Onsager's bound for 52 ions in an anisotropic harmonic trap

52 classical point ions move in three dimensions: 40 of kind A (charge q = 1) and 12 of kind B (charge q = 2). A pair at distance r has the energy qq′/r, and the trap gives each particle q(x² + 2y² + 4z²)/2. Enclose the lowest energy E₀.

Bounds are rounded outwards (lower ones down, upper ones up), and the balanced spring constants down. Gaps come from the printed bounds.

Onsager's idea is to smear each charge over a ball of radius a. By Newton's theorem that can only lower the repulsions, and it adds the self-energy 3q²/(5a). The result is a charged fluid, whose energy is convex in its density, so it can't lie below the fluid's equilibrium.

The fluid. A uniform ellipsoid with charge Q = 64 cancels the trap if its semi-axes have the product 3Q/7 = 192/7 and its depolarizing factors are 1/7, 2/7 and 4/7. The semi-axes X, Y, Z = 5.27652, 3.12403, 1.66396 balance spring constants of 0.99999, 1.99998, 3.99997, just below the true ones, which keeps the bound valid. Its energy is 0.9Q² R_F(X², Y², Z²) = 3686.4 × 0.304352 ≈ 1121.96, with Carlson's elliptic integral.

Smearing also raises a particle's trap energy by (7/10)qa². The two costs are least at a³ = (3/7)q, when the ball has the fluid's density, and then total 0.9q²/a. The table uses the unrounded a.
kind | a | cost each | cost in all
A | 0.7539 | 1.19372 | 47.75
B | 0.9499 | 3.78982 | 45.48
Subtracting 93.23 gives E₀ ≥ 1028.73.

The best of 300 numerical descents gives 1028.73 ≤ E₀ ≤ 1030.19. Smearing adds 8.879 to each of its second moments Σqx², which the table compares with the fluid's.
axis | fluid's edge | farthest particle | fluid's moment | crystal's | smeared crystal's
x | 5.28 | 4.62 | 356.4 | 347.1 | 356.0
y | 3.12 | 2.51 | 124.9 | 116.4 | 125.3
z | 1.66 | 1.15 | 35.44 | 26.70 | 35.58

Overlapping balls account for 14.3% of the gap (uncertified, from unrounded values): 99 AA pairs within 1.51, the closest at 1.17 (6.5%); 57 AB pairs within 1.70, the closest at 1.37 (5.9%) and 13 BB pairs within 1.90, the closest at 1.57 (1.9%). The rest is the smeared crystal's energy above the fluid's. Relative to the correlation energy, 91.77, by which the crystal undercuts the 1121.96 of the fluid, the gap is 1.6%. Other shapes, each at its best size, do no better:
smearing | lower bound | gap
hollow spheres | 1024.08 | 6.7%
Gaussian clouds | 1025.57 | 5.0%
balls of one radius, 0.838 | 1027.49 | 2.9%

By the virial theorem the trap holds a third of E₀, so in any ground state its energy is between 342.91 and 343.40.